Three Coulomb attractions of strengths 4, 2 and 3 between masses 1, 3 and 12

In the 3D continuum (ħ = 1), three particles with masses 1, 3 and 12 have
H = p₁²/2 + p₂²/6 + p₃²/24 − 4/r₁₂ − 2/r₁₃ − 3/r₂₃.
E is the bottom of the spectrum at zero total momentum.

Final and intermediate bounds are rounded outwards (lower ones down, upper ones up), with their coefficients rounded in the safe direction and the minima after the result to the nearest. Gaps come from the printed bounds.

1. Pairs. If the momentum k is conjugate to a separation r, then ak² − g/r is a hydrogen atom, so at least −g²/(4a). A sum of such terms is at least the sum of their minima. If each particle splits its kinetic energy equally among its pairs, they get a = 1/3, 13/48, 5/48, and E ≥ −(16/(1/3) + 4/(13/48) + 9/(5/48))/4 = −2424/65 ≥ −37.30.

2. Pairs at zero total momentum. Each of these momenta is conjugate to its pair's separation, and is squared using p₁ + p₂ + p₃ = 0:
k₁₂ = 0.8p₁ − p₂/5, k₁₂² = 0.8p₁² + p₂²/5 − 0.16p₃²
k₁₃ = 5p₁/6 − p₃/6, k₁₃² = 5p₁²/6 − 5p₂²/36 + p₃²/6
k₂₃ = 0.6p₂ − 0.4p₃, k₂₃² = −0.24p₁² + 0.6p₂² + 0.4p₃²
The kinetic energy is at least 0.44k₁₂² + 0.23k₁₃² + 0.184k₂₃², term by term:
p₁²: 0.8·0.44 + (5/6)·0.23 − 0.24·0.184 ≤ 1/2
p₂²: 0.2·0.44 − (5/36)·0.23 + 0.6·0.184 ≤ 1/6
p₃²: −0.16·0.44 + (1/6)·0.23 + 0.4·0.184 ≤ 1/24
So E ≥ −(16/0.44 + 4/0.23 + 9/0.184)/4 ≥ −25.67.

3. Local energy. The positive ψ = exp(−3r₁₂ − 24r₁₃/13 − 7.2r₂₃) cancels every 1/r, and by Barta's inequality E is at least the least value of
Hψ/ψ = −6 − 24/13 − 10.8 − (72/13)·cos θ₁ − 7.2·cos θ₂ − (72/65)·cos θ₃,
where θᵢ is the triangle's angle at i. With unit vectors eᵢ along the opposite sides, taken round the triangle, Σ wᵢ cos θᵢ = w₁w₂w₃(Σ 1/wᵢ² − |Σ eᵢ/wᵢ|²)/2. Here that vector's length is at least 65/72 − 5/36 − 13/72 ≥ 0, so the cosine terms are largest on a line with particle 3 in the middle, where they give 7.2 + 72/13 − 72/65 = 756/65. So E ≥ −30.28.

4. A trial state. Any state's mean energy bounds E from above. Put r₁₂ = x + y, r₁₃ = x + z, r₂₃ = y + z, with volume r₁₂r₁₃r₂₃ dx dy dz. For the weight exp(−αx − βy − γz), let Π = αβγ. In units of 1/Π³, the overlap (the integral of 1) is 2(α + β + γ)(αβ + αγ + βγ) − 4Π, and the integral of 1/r₁₂ is 2α²β² + (α + β + γ)Π. By parts, ψ = e^(−F) has ⟨p²⟩ = ⟨∇²F⟩/2. Take ψ = exp(−r₁₂/2 − r₁₃/2 − 3r₂₃/2).
ψ² has (α, β, γ) = (2, 4, 4), Π = 32 and overlap 2·10·32 − 4·32 = 512. 1/r₁₂ gives 2·8² + 320 = 448, 1/r₁₃ gives 2·8² + 320 = 448 and 1/r₂₃ gives 2·16² + 320 = 832.
Then p₁² gives (1/2)·448 + (1/2)·448 = 448, p₂² gives (1/2)·448 + (3/2)·832 = 1472 and p₃² gives (1/2)·448 + (3/2)·832 = 1472. The kinetic energy is (1/2)·448 + (1/6)·1472 + (1/24)·1472 = 1592/3 and the net attraction is 4·448 + 2·448 + 3·832 = 5184.
Multiplying the exponents by λ gives ⟨H⟩ ≤ 1.0365λ² − 10.125λ. At λ ≈ 4.884, E ≤ −10.125²/(4·1.0365) ≤ −24.72.

Result: −25.67 ≤ E ≤ −24.72. Relative to the trial state's total binding, 24.72, the gaps are 50.9% (equal shares), 3.8% (tuned shares) and 22.5% (local energy). A large basis gives −24.81 (uncertified), 0.86 above the lower bound and 0.09 below the upper.

In the trial state at λ = 4.884, ⟨p₁²⟩ ≈ 20.872, ⟨p₂²⟩ ≈ 68.579 and ⟨p₃²⟩ ≈ 68.579. The pair terms of step 2 then average:
12: 0.44·19.441 − 4·4.2735 ≈ −8.54, against the minimum −9.09
13: 0.23·19.298 − 2·4.2735 ≈ −4.11, against the minimum −4.35
23: 0.184·63.570 − 3·7.9365 ≈ −12.11, against the minimum −12.23

Second case. Three particles with masses 1, 3 and 12 have
H = p₁²/2 + p₂²/6 + p₃²/24 − 4/r₁₂ − 4/r₁₃ − 1/r₂₃.

1. Pairs. If each particle splits its kinetic energy equally among its pairs, they get a = 1/3, 13/48, 5/48, and E ≥ −(16/(1/3) + 16/(13/48) + 1/(5/48))/4 = −1896/65 ≥ −29.17.

2. Pairs at zero total momentum.
k₁₂ = 0.56p₁ − 0.44p₂, k₁₂² = 0.56p₁² + 0.44p₂² − 0.2464p₃²
k₁₃ = 0.7p₁ − 0.3p₃, k₁₃² = 0.7p₁² − 0.21p₂² + 0.3p₃²
k₂₃ = 2p₂/3 − p₃/3, k₂₃² = −2p₁²/9 + 2p₂²/3 + p₃²/3
The kinetic energy is at least 0.433k₁₂² + 0.396k₁₃² + 0.0886k₂₃², term by term:
p₁²: 0.56·0.433 + 0.7·0.396 − (2/9)·0.0886 ≤ 1/2
p₂²: 0.44·0.433 − 0.21·0.396 + (2/3)·0.0886 ≤ 1/6
p₃²: −0.2464·0.433 + 0.3·0.396 + (1/3)·0.0886 ≤ 1/24
So E ≥ −(16/0.433 + 16/0.396 + 1/0.0886)/4 ≥ −22.17.

3. Local energy. The positive ψ = exp(−3r₁₂ − 48r₁₃/13 − 2.4r₂₃) cancels every 1/r, and by Barta's inequality E is at least the least value of
Hψ/ψ = −6 − 96/13 − 1.2 − (144/13)·cos θ₁ − 2.4·cos θ₂ − (48/65)·cos θ₃,
where θᵢ is the triangle's angle at i. With unit vectors eᵢ along the opposite sides, taken round the triangle, Σ wᵢ cos θᵢ = w₁w₂w₃(Σ 1/wᵢ² − |Σ eᵢ/wᵢ|²)/2. Here that vector's length is at least 65/48 − 13/144 − 5/12 ≥ 0, so the cosine terms are largest on a line with particle 3 in the middle, where they give 144/13 + 2.4 − 48/65 = 828/65. So E ≥ −27.33.

4. A trial state. Take ψ = exp(−2r₁₂ − 3r₁₃ − 7r₂₃/2).
ψ² has (α, β, γ) = (10, 11, 13), Π = 1430 and overlap 2·34·383 − 4·1430 = 20324. 1/r₁₂ gives 2·110² + 48620 = 72820, 1/r₁₃ gives 2·130² + 48620 = 82420 and 1/r₂₃ gives 2·143² + 48620 = 89518.
Then p₁² gives 2·72820 + 3·82420 = 392900, p₂² gives 2·72820 + (7/2)·89518 = 458953 and p₃² gives 3·82420 + (7/2)·89518 = 560573. The kinetic energy is (1/2)·392900 + (1/6)·458953 + (1/24)·560573 = 2370395/8 and the net attraction is 4·72820 + 4·82420 + 89518 = 710478.
Multiplying the exponents by λ gives ⟨H⟩ ≤ 14.579λ² − 34.957λ. At λ ≈ 1.199, E ≤ −34.957²/(4·14.579) ≤ −20.95.

Result: −22.17 ≤ E ≤ −20.95. Relative to the trial state's total binding, 20.95, the gaps are 39.2% (equal shares), 5.8% (tuned shares) and 30.5% (local energy). A large basis gives −21.12 (uncertified).

In the trial state at λ = 1.199, ⟨p₁²⟩ ≈ 27.791, ⟨p₂²⟩ ≈ 32.464 and ⟨p₃²⟩ ≈ 39.652. The pair terms of step 2 then average:
12: 0.433·20.077 − 4·4.2960 ≈ −8.49, against the minimum −9.24
13: 0.396·24.532 − 4·4.8623 ≈ −9.73, against the minimum −10.10
23: 0.0886·28.684 − 5.2811 ≈ −2.74, against the minimum −2.82

Third case. Three particles with masses 1, 3 and 12 have
H = p₁²/2 + p₂²/6 + p₃²/24 − 6/r₁₂ − 1/r₁₃ − 1/r₂₃.

1. Pairs. If each particle splits its kinetic energy equally among its pairs, they get a = 1/3, 13/48, 5/48, and E ≥ −(36/(1/3) + 1/(13/48) + 1/(5/48))/4 = −1971/65 ≥ −30.33.

2. Pairs at zero total momentum.
k₁₂ = 0.73p₁ − 0.27p₂, k₁₂² = 0.73p₁² + 0.27p₂² − 0.1971p₃²
k₁₃ = 0.4p₁ − 0.6p₃, k₁₃² = 0.4p₁² − 0.24p₂² + 0.6p₃²
k₂₃ = p₂/4 − 3p₃/4, k₂₃² = −3p₁²/16 + p₂²/4 + 3p₃²/4
The kinetic energy is at least 0.637k₁₂² + 0.139k₁₃² + 0.111k₂₃², term by term:
p₁²: 0.73·0.637 + 0.4·0.139 − (3/16)·0.111 ≤ 1/2
p₂²: 0.27·0.637 − 0.24·0.139 + (1/4)·0.111 ≤ 1/6
p₃²: −0.1971·0.637 + 0.6·0.139 + (3/4)·0.111 ≤ 1/24
So E ≥ −(36/0.637 + 1/0.139 + 1/0.111)/4 ≥ −18.18.

3. Local energy. The positive ψ = exp(−9r₁₂/2 − 12r₁₃/13 − 2.4r₂₃) cancels every 1/r, and by Barta's inequality E is at least the least value of
Hψ/ψ = −27/2 − 6/13 − 1.2 − (54/13)·cos θ₁ − 3.6·cos θ₂ − (12/65)·cos θ₃,
where θᵢ is the triangle's angle at i. With unit vectors eᵢ along the opposite sides, taken round the triangle, Σ wᵢ cos θᵢ = w₁w₂w₃(Σ 1/wᵢ² − |Σ eᵢ/wᵢ|²)/2. Here that vector's length is at least 65/12 − 13/54 − 5/18 ≥ 0, so the cosine terms are largest on a line with particle 3 in the middle, where they give 54/13 + 3.6 − 12/65 = 492/65. So E ≥ −22.74.

4. A trial state. Take ψ = exp(−3r₁₂ − r₁₃ − 5r₂₃/2).
ψ² has (α, β, γ) = (8, 11, 7), Π = 616 and overlap 2·26·221 − 4·616 = 9028. 1/r₁₂ gives 2·88² + 16016 = 31504, 1/r₁₃ gives 2·56² + 16016 = 22288 and 1/r₂₃ gives 2·77² + 16016 = 27874.
Then p₁² gives 3·31504 + 22288 = 116800, p₂² gives 3·31504 + (5/2)·27874 = 164197 and p₃² gives 22288 + (5/2)·27874 = 91973. The kinetic energy is (1/2)·116800 + (1/6)·164197 + (1/24)·91973 = 716787/8 and the net attraction is 6·31504 + 22288 + 27874 = 239186.
Multiplying the exponents by λ gives ⟨H⟩ ≤ 9.9245λ² − 26.493λ. At λ ≈ 1.335, E ≤ −26.493²/(4·9.9245) ≤ −17.68.

Result: −18.18 ≤ E ≤ −17.68. Relative to the trial state's total binding, 17.68, the gaps are 71.5% (equal shares), 2.8% (tuned shares) and 28.6% (local energy). A large basis gives −17.76 (uncertified).

In the trial state at λ = 1.335, ⟨p₁²⟩ ≈ 23.058, ⟨p₂²⟩ ≈ 32.414 and ⟨p₃²⟩ ≈ 18.156. The pair terms of step 2 then average:
12: 0.637·22.006 − 6·4.6586 ≈ −13.93, against the minimum −14.13
13: 0.139·12.337 − 3.2958 ≈ −1.58, against the minimum −1.80
23: 0.111·17.397 − 4.1218 ≈ −2.19, against the minimum −2.25